From DQ towards DQG, one inequality at a time: PN⁻ at 3.1 Å, (7e, 6o)

The bond is stretched from 1.56 to 3.1 Å. H is the Coulomb Hamiltonian of 7 electrons in the 6 natural orbitals of a ²B₁ CASSCF/def2-SVP solution, with 8 inner orbitals (6 a₁, 1 b₁, 1 b₂) kept full. This finite model is defined by its integrals in double precision, and its lower bounds say nothing about the continuum.

Orbitals (C2v labels; main atomic weights):
1 (b₁): P 3pπ
2 (a₁): σ; N 2p 57%, P 3p 42%
3 (b₂): π; N 2p 52%, P 3p 48%
4 (b₁): N 2pπ
5 (b₂): π*; P 3p 51%, N 2p 49%
6 (a₁): σ*; P 3p 57%, N 2p 41%

The determinant Φ with occupations |222100⟩ and unpaired spins up lies at −394.5642 hartree. E is H's lowest doublet eigenvalue, in millihartree (mEh) from there, and −E will be called the correlation energy. Starting from the DQ lower bound, how much does each short violated inequality of type G buy?

Energy bounds are rounded outwards (lower ones down, upper ones up). The gaps and percentages that follow come from the printed numbers.

⟨H⟩ is linear in the one- and two-electron density matrices (the moments), so its minimum under conditions that every state obeys is a lower bound, here certified in interval arithmetic. The minimizing moments are called the optimum. With annihilators a, occupations n = a†a and their total N, ⟨B†B⟩ ≥ 0 for any linear combination B of monomials aa (D), a†a† (Q) or a†a (G). With S_z = S = 1/2, the sum rules are ⟨X(N↑ − 4)⟩ = ⟨X(N↓ − 3)⟩ = ⟨XS₊⟩ = 0 for X = 1 or a†a.

Full CI (54 ²B₁ functions) gives a state Ψ with the leading weights |222100⟩ 0.254, |220120⟩ 0.185, |221110⟩ 0.140, |211111⟩ 0.121, |202102⟩ 0.075, |212101⟩ 0.066 and occupations 1.999, 1.398, 1.097, 1.001, 0.904, 0.602. With such a weight, Φ may lie well above the Hartree–Fock determinant, which would make relative gaps look smaller. Another doublet lies only about 0.67 mEh higher, so an optimum may resemble a mixture of states more than Ψ. Ψ proves E ≤ −322.24 and is numerically exact, so a lower bound's gap to that is its own slack. DQ gives E ≥ −1409.0, a gap of 337% of the correlation energy, and DQG gives E ≥ −338.12 (4.9%, in 0.08 s). Each step below finds a few monomials that expose a violation in the last optimum, imposes the condition on all their combinations (a small block of its matrix), and minimizes again. Progress is given as a share of the way from DQ to DQG. Moments are uncertified, and those of the DQ optimum include the occupations 1.025, 1.246, 1.188, 1.159, 1.150, 1.232.

Step 1. The optimum violates G on orbitals 3 [π], 4 [N 2pπ] and 5 [π*]. Take B₁ = a†₄↓a₃↑ and B₂ = a†₄↓a₅↑.
rounded mean of | Ψ | DQ
B₁†B₁ = n₃↑(1−n₄↓) = n₃↑ − n₃↑n₄↓ | 0.444 | 0.033
B₂†B₂ = (1−n₄↓)n₅↑ = n₅↑ − n₄↓n₅↑ | 0.357 | 0.032
B₁†B₂ = (1 − n₄↓)a†₃↑a₅↑ | −0.227 | −0.469
In the last column the cross term's size exceeds the Cauchy–Schwarz limit √(0.033×0.032) = 0.032. For B = B₁ + B₂, ⟨B†B⟩ = 0.033 + 0.032 − 2×0.469 = −0.873, against 0.347 in Ψ. Then E ≥ −1408.7, up by 0.3, and 0.03% of the way.

Step 2. The optimum violates G on orbitals 1 [P 3pπ], 3 [π] and 5 [π*]. Take B₁ = a†₁↑a₃↓ and B₂ = a†₁↑a₅↓.
rounded mean of | Ψ | after step 1
B₁†B₁ = (1−n₁↑)n₃↓ = n₃↓ − n₁↑n₃↓ | 0.000 | 0.104
B₂†B₂ = (1−n₁↑)n₅↓ = n₅↓ − n₁↑n₅↓ | 0.000 | 0.081
B₁†B₂ = (1 − n₁↑)a†₃↓a₅↓ | 0.000 | 0.375
In the last column the cross term's size exceeds the Cauchy–Schwarz limit √(0.104×0.081) = 0.092. For B = B₁ − B₂, ⟨B†B⟩ = 0.104 + 0.081 − 2×0.375 = −0.565, against 0.000 in Ψ. Then E ≥ −1408.6, up by 0.1, and 0.04% of the way.

Step 3. The optimum violates G on orbitals 1 [P 3pπ], 2 [σ] and 6 [σ*]. Take B₁ = a†₁↓a₆↑ and B₂ = a†₁↓a₂↑.
rounded mean of | Ψ | after step 2
B₁†B₁ = (1−n₁↓)n₆↑ = n₆↑ − n₁↓n₆↑ | 0.001 | 0.110
B₂†B₂ = (1−n₁↓)n₂↑ = n₂↑ − n₁↓n₂↑ | 0.001 | 0.050
B₁†B₂ = (1 − n₁↓)a†₆↑a₂↑ | 0.000 | 0.416
In the last column the cross term's size exceeds the Cauchy–Schwarz limit √(0.110×0.050) = 0.074. For B = B₁ − B₂, ⟨B†B⟩ = 0.110 + 0.050 − 2×0.416 = −0.672, against 0.002 in Ψ. Then E ≥ −1408.5, up by 0.1, and 0.05% of the way.

Step 4. The optimum violates G on orbitals 2 [σ], 3 [π], 5 [π*] and 6 [σ*]. Take B₁ = a†₂↑a₃↑ and B₂ = a†₆↓a₅↓.
rounded mean of | Ψ | after step 3
B₁†B₁ = (1−n₂↑)n₃↑ = n₃↑ − n₂↑n₃↑ | 0.176 | 0.163
B₂†B₂ = n₅↓(1−n₆↓) = n₅↓ − n₅↓n₆↓ | 0.303 | 0.002
B₁†B₂ = a†₃↑a₂↑a†₆↓a₅↓ = a†₃↑a†₆↓a₅↓a₂↑ | −0.173 | −0.311
In the last column the cross term's size exceeds the Cauchy–Schwarz limit √(0.163×0.002) = 0.018. For B = B₁ + B₂, ⟨B†B⟩ = 0.163 + 0.002 − 2×0.311 = −0.457, against 0.133 in Ψ. Then E ≥ −1408.2, up by 0.3, and 0.1% of the way.

Step 5. The optimum violates G on orbitals 2 [σ], 4 [N 2pπ] and 6 [σ*]. Take B₁ = a†₄↑a₂↓ and B₂ = a†₄↑a₆↓.
rounded mean of | Ψ | after step 4
B₁†B₁ = n₂↓(1−n₄↑) = n₂↓ − n₂↓n₄↑ | 0.094 | 0.051
B₂†B₂ = (1−n₄↑)n₆↓ = n₆↓ − n₄↑n₆↓ | 0.030 | −0.014
B₁†B₂ = (1 − n₄↑)a†₂↓a₆↓ | −0.001 | −0.342
The last column's −0.014 for B₂ is already impossible, and the cross term makes it worse. For B = B₁ + B₂, ⟨B†B⟩ = 0.051 − 0.014 − 2×0.342 = −0.647, against 0.122 in Ψ. Then E ≥ −1407.9, up by 0.3, and 0.1% of the way.

Step 6. The optimum violates G on orbitals 1 [P 3pπ] and 4 [N 2pπ]. For B = a†₄↑a₁↓, B†B = n₁↓(1−n₄↑) = n₁↓ − n₁↓n₄↑ has the mean 0.201 in Ψ, but −0.188 in that optimum. Then E ≥ −1407.5, up by 0.4, and 0.1% of the way.

Step 7. The optimum violates G on orbitals 2 [σ], 4 [N 2pπ] and 6 [σ*]. Take B₁ = a†₄↓a₂↓ and B₂ = a†₄↓a₆↓.
rounded mean of | Ψ | after step 6
B₁†B₁ = n₂↓(1−n₄↓) = n₂↓ − n₂↓n₄↓ | 0.567 | 0.247
B₂†B₂ = (1−n₄↓)n₆↓ = n₆↓ − n₄↓n₆↓ | 0.233 | 0.081
B₁†B₂ = (1 − n₄↓)a†₂↓a₆↓ | 0.192 | −0.328
In the last column the cross term's size exceeds the Cauchy–Schwarz limit √(0.247×0.081) = 0.141. For B = B₁ + B₂, ⟨B†B⟩ = 0.247 + 0.081 − 2×0.328 = −0.328, against 1.184 in Ψ. Then E ≥ −1407.4, up by 0.1, and 0.1% of the way.

Step 8. The optimum violates G on orbitals 2 [σ], 3 [π], 5 [π*] and 6 [σ*]. Take B₁ = a†₂↓a₆↓, B₂ = a†₅↓a₃↓ and B₃ = a†₃↑a₅↑.
rounded mean of | Ψ | after step 7
B₁†B₁ = (1−n₂↓)n₆↓ = n₆↓ − n₂↓n₆↓ | 0.221 | 0.447
B₂†B₂ = n₃↓(1−n₅↓) = n₃↓ − n₃↓n₅↓ | 0.446 | 0.365
B₃†B₃ = (1−n₃↑)n₅↑ = n₅↑ − n₃↑n₅↑ | 0.350 | 0.208
B₁†B₂ = a†₆↓a₂↓a†₅↓a₃↓ = −a†₅↓a†₆↓a₃↓a₂↓ | 0.091 | −0.356
B₁†B₃ = a†₆↓a₂↓a†₃↑a₅↑ = −a†₃↑a†₆↓a₅↑a₂↓ | −0.088 | −0.373
B₂†B₃ = a†₃↓a₅↓a†₃↑a₅↑ = a†₃↑a†₃↓a₅↓a₅↑ | −0.343 | −0.176
For B = B₁ + B₂ + B₃, the last column gives ⟨B†B⟩ = 0.447 + 0.365 + 0.208 − 2×0.356 − 2×0.373 − 2×0.176 = −0.790, against 0.337 in Ψ. Then E ≥ −1407.1, up by 0.3, and 0.2% of the way.

Step 9. The optimum violates G on orbitals 1 [P 3pπ], 3 [π], 4 [N 2pπ] and 5 [π*]. Take B₁ = a†₁↑a₃↓, B₂ = a†₁↑a₅↓ and B₃ = a†₃↑a₄↓.
rounded mean of | Ψ | after step 8
B₁†B₁ = (1−n₁↑)n₃↓ = n₃↓ − n₁↑n₃↓ | 0.000 | 0.282
B₂†B₂ = (1−n₁↑)n₅↓ = n₅↓ − n₁↑n₅↓ | 0.000 | 0.244
B₃†B₃ = (1−n₃↑)n₄↓ = n₄↓ − n₃↑n₄↓ | 0.034 | 0.079
B₁†B₂ = (1 − n₁↑)a†₃↓a₅↓ | 0.000 | 0.227
B₁†B₃ = a†₃↓a₁↑a†₃↑a₄↓ = −a†₃↑a†₃↓a₄↓a₁↑ | 0.000 | 0.217
B₂†B₃ = a†₅↓a₁↑a†₃↑a₄↓ = −a†₃↑a†₅↓a₄↓a₁↑ | 0.000 | −0.211
For B = B₁ − B₂ − B₃, the last column gives ⟨B†B⟩ = 0.282 + 0.244 + 0.079 − 2×0.227 − 2×0.217 − 2×0.211 = −0.705, against 0.034 in Ψ. Then E ≥ −1407.0, up by 0.1, and 0.2% of the way.

Step 10. The optimum violates G on orbitals 1 [P 3pπ], 2 [σ] and 6 [σ*]. Take B₁ = a†₁↑a₆↓ and B₂ = a†₁↑a₂↓.
rounded mean of | Ψ | after step 9
B₁†B₁ = (1−n₁↑)n₆↓ = n₆↓ − n₁↑n₆↓ | 0.000 | 0.182
B₂†B₂ = (1−n₁↑)n₂↓ = n₂↓ − n₁↑n₂↓ | 0.000 | 0.180
B₁†B₂ = (1 − n₁↑)a†₆↓a₂↓ | 0.000 | 0.313
In the last column the cross term's size exceeds the Cauchy–Schwarz limit √(0.182×0.180) = 0.181. For B = B₁ − B₂, ⟨B†B⟩ = 0.182 + 0.180 − 2×0.313 = −0.264, against 0.000 in Ψ. Then E ≥ −1407.0, with no visible gain.

Some later steps, taken in the same way:
step | type | the block's lowest eigenvalue | E ≥ | of the way | gap over −E
15 | G | −0.11 | −1405.2 | 0.4% | 336%
20 | G | −0.12 | −1402.5 | 0.6% | 335%
30 | G | −0.15 | −1398.8 | 1.0% | 334%
40 | G | −0.12 | −1392.0 | 1.6% | 332%

At step 10, withdrawing the block of step 1, 2, 3, 4, 5, 6, 7, 8, 9 or 10 would cost under 0.1, under 0.1, 0.3, 0.2, 0.7, 0.2, under 0.1, 0.3, under 0.1 or under 0.1 mEh. After step 40, the whole matrix still has an eigenvalue of −1.3 in G.